A quantum Hall bilayer at total filling 2/3 of graphene's N = 1 Landau level, with softened Coulomb repulsion

Spin-polarized electrons, half in each of two infinite planes, are confined to graphene's N = 1 Landau level, at total filling ν = 2/3, with no tunnelling. Lengths are in magnetic lengths ℓ, and energies in e²/ℓ. The Coulomb law is softened over a length 0.5. The pair potential is v(r) = 1/√(r² + 0.25), with transform v̂(k) = 2π exp(−0.5k)/k. The level's form factor is F = 1 − (1/4)x, with x = k². Between the layers it is v_o = v(√(r² + d²)), for separations d = 0.3, 0.6 and 2. We bound ε, the least interaction energy per particle less the uniform mean field, in this projected model.

Bounds are rounded outwards: lower ones and their terms down, and upper ones (the trial states' energies) up. Gaps and percentages come from the printed numbers.

A particle has on average aₘ ≥ 0 partners of relative angular momentum m in its own layer, and bₘ ≥ 0 in the other. The guiding centres Rⱼ have three nonnegative structure factors s = ⟨|Σⱼσⱼ exp(ik·Rⱼ)|²⟩/N, averaged over angles. In s₊, σ = 1 and the mean density's peak is removed; in s₋, σ = ±1 by layer; and in sₓ, σ flips the layer. With [f] = ∫s f exp(−x/2) dx, x = k² and Laguerre's Lₘ(x),

aₘ = 2/3 − 2(−1)ᵐ + ([Lₘ]₊ + [Lₘ]₋)/2, bₘ = 2/3 + ([Lₘ]₊ − [Lₘ]₋)/2, [Lₘ]ₓ = (−1)ᵐ(2 − bₘ).

The last relation holds because swapping a pair's labels is, by the statistics, swapping its positions. Likewise aₘ = 0 for even m. With U_± = F²(v̂ ± v̂_o)/(8π), ε = ε₀ + ([U₊]₊ + [U₋]₋)/2, where ε₀ = −½∫(U₊ + U₋) exp(−x/2) dx = −0.33224, rounded down. Since s ≥ 0, any W ≤ U has [W] ≤ [U], and any Y ≥ 0 has [Y] ≥ 0. A certificate is a W whose moment the constraints bound from below. Interval arithmetic proves each inequality for all x > 0.

d = 0.3.
W₊ = 0.00691L₀ + 0.00255L₁ + 0.00132L₂ − 0.000005L₃ − 0.00017L₄ + 0.000095L₅ + 0.000135L₆ + 0.000055L₇ = 0.01089 − 0.006165x + 0.004415x²/2 − 0.00489x³/6 + 0.004255x⁴/24 − 0.00206x⁵/120 + 0.00052x⁶/720 − 0.000055x⁷/5040 ≤ U₊
W₋ = 0.00609L₀ + 0.00255L₁ + 0.00095L₂ + 0.000005L₃ − 0.00016L₄ − 0.000095L₅ − 0.000065L₆ + 0.000005L₇ = 0.00928 − 0.002995x − 0.001815x²/2 + 0.00271x³/6 − 0.001435x⁴/24 + 0.00038x⁵/120 − 0.00003x⁶/720 − 0.000005x⁷/5040 ≤ U₋
Y = 0.00001L₀ + 0.00001L₂ − 0.00001L₃ + 0.00001L₄ = 0.00002 − 0.00003x + 0.00004x²/2 − 0.00003x³/6 + 0.00001x⁴/24 ≥ 0

x | 0.5 | 1 | 1.4 | 2 | 4 | 4.8 | 7.4 | 10
U₊ | 0.3693 | 0.1638 | 0.0942 | 0.0412 | 0 | 0.0028 | 0.0306 | 0.0647
W₊ | 0.0083 | 0.0063 | 0.0049 | 0.0032 | −0.00002 | 0.0006 | 0.0119 | 0.0243
U₋ | 0.0108 | 0.0068 | 0.0046 | 0.0024 | 0 | 0.0003 | 0.0034 | 0.0085
W₋ | 0.0076 | 0.0058 | 0.0043 | 0.0024 | −0.0006 | −0.0003 | 0.0034 | 0.0074
Y | 9×10⁻⁶ | 5×10⁻⁶ | 5×10⁻⁶ | 7×10⁻⁶ | 7×10⁻⁶ | 5×10⁻⁶ | 0.0001 | 0.0009

So [W₊]₊ + [W₋]₋ − [Y]ₓ = 0.01962 − 0.02178ν + 0.00083b₀ + 0.0051a₁ + 0.00038b₂ + 0.00019b₅ + 0.0002b₆ + 0.00006a₇ + 0.00005b₇, and ε ≥ −0.33224 + 0.00255 = −0.32969.

d = 0.6.
W₊ = 0.019375L₀ + 0.007455L₁ + 0.0033L₂ − 0.000335L₄ = 0.029795 − 0.012715x + 0.00129x²/2 + 0.00134x³/6 − 0.000335x⁴/24 ≤ U₊
W₋ = 0.017055L₀ + 0.007455L₁ + 0.00242L₂ − 0.000335L₄ = 0.026595 − 0.010955x + 0.00041x²/2 + 0.00134x³/6 − 0.000335x⁴/24 ≤ U₋

x | 0.5 | 1 | 2.2 | 3.5 | 3.9 | 5.6 | 7 | 9.8
U₊ | 0.3459 | 0.1497 | 0.0270 | 0.0013 | 0.00005 | 0.0078 | 0.0209 | 0.0497
W₊ | 0.0236 | 0.0179 | 0.0070 | 0.0007 | 0.00004 | 0.0043 | 0.0155 | 0.0486
U₋ | 0.0343 | 0.0209 | 0.0055 | 0.0003 | 0.00001 | 0.0025 | 0.0074 | 0.0205
W₋ | 0.0212 | 0.0161 | 0.0055 | −0.0018 | −0.0030 | −0.0028 | 0.0030 | 0.0204

So [W₊]₊ + [W₋]₋ = 0.05314 − 0.05959ν + 0.00232b₀ + 0.01491a₁ + 0.00088b₂, and ε ≥ −0.33224 + 0.00670 = −0.32554.

d = 2.
W₊ = 0.05073L₀ + 0.02216L₁ + 0.008585L₂ + 0.001775L₃ = 0.08325 − 0.044655x + 0.01391x²/2 − 0.001775x³/6 ≤ U₊
W₋ = 0.0495L₀ + 0.02216L₁ + 0.008585L₂ + 0.001755L₃ = 0.082 − 0.044595x + 0.01385x²/2 − 0.001755x³/6 ≤ U₋

x | 0.5 | 1 | 2.5 | 2.8 | 4 | 7 | 9.5 | 9.6
U₊ | 0.2531 | 0.1032 | 0.0109 | 0.0063 | 0 | 0.0144 | 0.0331 | 0.0339
W₊ | 0.0626 | 0.0453 | 0.0105 | 0.0062 | −0.0030 | 0.0100 | 0.0331 | 0.0338
U₋ | 0.1271 | 0.0674 | 0.0092 | 0.0054 | 0 | 0.0139 | 0.0326 | 0.0333
W₋ | 0.0614 | 0.0440 | 0.0092 | 0.0050 | −0.0043 | 0.0088 | 0.0325 | 0.0333

So [W₊]₊ + [W₋]₋ = 0.1391 − 0.1665ν + 0.00123b₀ + 0.04432a₁ + 0.00353a₃ + 0.00002b₃, and ε ≥ −0.33224 + 0.01405 = −0.31819.

Upper bounds come from Hartree–Fock states. In a coherent one every electron is in the layers' even superposition, and in a staggered one each layer has its own shifted copy of the pattern.

State | d = 0.3 | d = 0.6 | d = 2
coherent uniform occupation | −0.2173 | −0.2083 | −0.1721
coherent stripes | −0.2905 (period 4.5) | −0.2796 (period 4.6) | −0.2336 (period 4.7)
coherent triangular Wigner crystal | −0.3023 (of holes) | −0.2908 (of holes) | −0.2425 (of holes)
coherent triangular crystal of 2-particle bubbles | −0.2895 (of holes) | −0.2792 (of holes) | −0.2346 (of holes)
coherent triangular crystal of 3-particle bubbles | −0.2716 (of holes) | −0.2623 (of holes) | −0.2224 (of holes)
staggered stripes | −0.2875 (period 8.6) | −0.2741 (period 7.1) | −0.2600 (period 4.7)
staggered triangular Wigner crystal | −0.2848 | −0.2843 | −0.2832
staggered square Wigner crystal | −0.2866 | −0.2852 | −0.2817
staggered square crystal of 2-particle bubbles | −0.2875 | −0.2810 | −0.2599

Optimized lower bounds follow, first from the pair constraints up to a given m, and last with one group of them left out.

Constraints | d = 0.3 | d = 0.6 | d = 2 | Time
s ≥ 0 alone | −0.3323 | −0.3323 | −0.3323 | –
m ≤ 1 | −0.3314 | −0.3298 | −0.3274 | 0.08 s
m ≤ 3 | −0.3300 | −0.3259 | −0.3182 | 0.1 s
m ≤ 5 | −0.3299 | −0.3256 | −0.3182 | 0.2 s
m ≤ 7 | −0.3297 | −0.3249 | −0.3182 | 0.2 s
m ≤ 11 | −0.3295 | −0.3246 | −0.3173 | 0.4 s
m ≤ 15 | −0.3295 | −0.3245 | −0.3170 | 0.4 s
m ≤ 19 | −0.3295 | −0.3245 | −0.3169 | 0.6 s
m ≤ 19 without the statistics' zeros | −0.3296 | −0.3252 | −0.3179 | –
m ≤ 18 without aₘ ≥ 0 | −0.3319 | −0.3313 | −0.3305 | –
m ≤ 19 without bₘ ≥ 0 | −0.3300 | −0.3258 | −0.3172 | –
m ≤ 19 without sₓ ≥ 0 | −0.3295 | −0.3245 | −0.3169 | –

With gaps relative to the best trial energy:
At d = 0.3, −0.3295 ≤ ε ≤ −0.3023 (9.0%).
At d = 0.6, −0.3245 ≤ ε ≤ −0.2908 (12%).
At d = 2, −0.3169 ≤ ε ≤ −0.2832 (12%).

The first amplitudes at the relaxations' optima are uncertified, and 0 means under 0.0005.

m | 0 | 1 | 2 | 3 | 4 | 5 | 6 | 7
pseudopotential Vₘ in a layer | 0.573 | 0.432 | 0.345 | 0.286 | 0.249 | 0.223 | 0.203 | 0.188
d = 0.3, Vₘ across | 0.555 | 0.423 | 0.341 | 0.284 | 0.247 | 0.222 | 0.203 | 0.188
d = 0.3, aₘ | 0 | 0 | 0 | 1.68 | 0 | 1.79 | 0 | 0.01
d = 0.3, bₘ | 0 | 1.34 | 0 | 3.12 | 0.35 | 0 | 0 | 0
d = 0.6, Vₘ across | 0.515 | 0.402 | 0.329 | 0.278 | 0.244 | 0.220 | 0.201 | 0.187
d = 0.6, aₘ | 0 | 0 | 0 | 0.89 | 0 | 3.71 | 0 | 0.57
d = 0.6, bₘ | 0 | 1.44 | 0.29 | 2.74 | 0 | 0 | 0 | 0
d = 2, Vₘ across | 0.342 | 0.296 | 0.262 | 0.235 | 0.215 | 0.198 | 0.185 | 0.174
d = 2, aₘ | 0 | 0 | 0 | 0.39 | 0 | 4.98 | 0 | 0.78
d = 2, bₘ | 0 | 1.03 | 2.55 | 0 | 0 | 0.27 | 0 | 0.33